How much do the electrons of Nb²⁵⁺ repel?

Nb²⁵⁺ (sulfur-like niobium) has 16 electrons and a fixed nucleus, with H = Σᵢ(−½∇ᵢ² − 41/rᵢ) + W (continuum, nonrelativistic, atomic units), where W sums 1/rᵢⱼ over 120 pairs. Bound ⟨W⟩ and ⟨Σ1/rᵢ⟩ in an exact ground state, of energy E.

Bounds are rounded outwards (lower ones down, upper ones up). The gap and percentages come from the printed numbers.

The Hartree–Fock determinant [Ne] 3s² 3p⁴ ³P gives E ≤ −3340.1. So for any number t, a lower bound L on H + tW gives, in the ground state, t⟨W⟩ ≥ L − E ≥ L + 3340.1. Smearing the 16 electrons to Gaussians of width s lowers their repulsion, and their difference from a screening charge (charges q shaped like exp(−r²/a²)) has a positive Coulomb energy. Dropping that square gives Onsager's inequality W ≥ Σᵢu(rᵢ) − D, with u(r) = maxₛ[Σq erf(r/√(a² + s²))/r − 1/(√(2π)s)] and D = ΣΣqq′/√(π(a² + a′²)). That leaves independent electrons, whose lowest levels we add up. At t = 0, (q, a) = (1.8, 0.038), (6.6, 0.11), (7.6, 0.34) gives D ≤ 578.47 (the unrounded sum of self-energies near 34.0, 158, 67.8 and cross terms near 115, 45.1, 158). At a few radii, with one term for each Gaussian and the smeared electron's self-energy last, adding the terms as rounded:

r | best s | u(r) | screened charge 41 − ru
0.02 | 0.026 | 41 + 65 + 25 − 15 = 116 | 38.7
0.05 | 0.034 | 30.0 + 60.8 + 24.9 − 11.7 = 104.0 | 35.8
0.1 | 0.051 | 17.5 + 49.9 + 24.3 − 7.8 = 83.9 | 32.6
0.2 | 0.091 | 9.0 + 31.4 + 22.0 − 4.4 = 58.0 | 29.4
0.5 | 0.22 | 3.59 + 13.15 + 13.97 − 1.81 = 28.90 | 26.6
1 | 0.48 | 1.79 + 6.57 + 7.48 − 0.83 = 15.01 | 26.0

Lower bounds on the filled levels of −½∇² − 41/r + u are 1s² −731.06, 2s² −138.97, 2p⁶ −132.48, 3s² −51.04, 3p⁴ −48.67, so E ≥ −2831.70 − 578.47 ≥ −3410.2. That gap, 70.1 or 2.1% of the upper bound's size, gets divided by t, so t can't be small, while a large t distorts the atom.

The ground state's kinetic energy is |E| (virial theorem), so rescaling it gives the sharper 2|E| − t⟨W⟩ ≤ 2√(|E||L|). As |E| − √(|E||L|) grows with |E| here, 3340.1 may stand for |E|. The table shows both versions.

t | L | ⟨W⟩, plain | ⟨W⟩, rescaled
−1 | −3922.4 | ≤ 583 | ≤ 559
−0.95 | −3895.3 | ≤ 585 | ≤ 562
−0.7 | −3761.7 | ≤ 603 | ≤ 585
−0.5 | −3657.9 | ≤ 636 | ≤ 622
−0.2 | −3507.2 | ≤ 836 | ≤ 826
0.3 | −3269.9 | ≥ 234 | ≥ 235
0.7 | −3092.9 | ≥ 353 | ≥ 359
1 | −2968.0 | ≥ 372 | ≥ 383
1.5 | −2775.7 | ≥ 376 | ≥ 393
2 | −2607.7 | ≥ 366 | ≥ 388
3 | −2363.8 | ≥ 325 | ≥ 353

At t = −1, the repulsion is gone, and L = −41²(2/2 + 8/8 + 6/18). Hence ⟨W⟩ ≤ 2(3340.1 − √(3340.1 × 3922.4))/(−1) ≤ 559.

At t = 1.5, with u and D multiplied by 2.5, (q, a) = (2, 0.042), (7, 0.14), (6.8, 0.55) gives 2.5D ≤ 1104.26 (the unrounded sum of self-energies near 95.0, 349, 83.9 and cross terms near 270, 69.6, 237) and, per electron, the lower bounds 1s² −611.79, 2s² −60.81, 2p⁶ −48.77, 3s² −7.42, 3p⁴ −4.68, so H + tW ≥ −1671.38 − 1104.26 ≥ −2775.7. Hence ⟨W⟩ ≥ 2(3340.1 − √(3340.1 × 2775.7))/1.5 ≥ 393.

So 393 ≤ ⟨W⟩ ≤ 559, around the determinant's 539. The width is 31% of that value and 2.4 times the energy gap, and rescaling removed 20% of the plain interval. The virial theorem also gives 41⟨Σ1/rᵢ⟩ = ⟨W⟩ + 2|E|, so ⟨Σ1/rᵢ⟩ is between (393 + 6680.2)/41 ≥ 172.5 and (559 + 6820.4)/41 ≤ 180.0. The determinant has 2 × 40.49 + 2 × 9.24 + 6 × 9.19 + 2 × 3.63 + 4 × 3.56 ≈ 176.1, subshell by subshell. The ratio of repulsion to nuclear attraction, ⟨W⟩/(⟨W⟩ + 2|E|), lies between 0.054 and 0.078.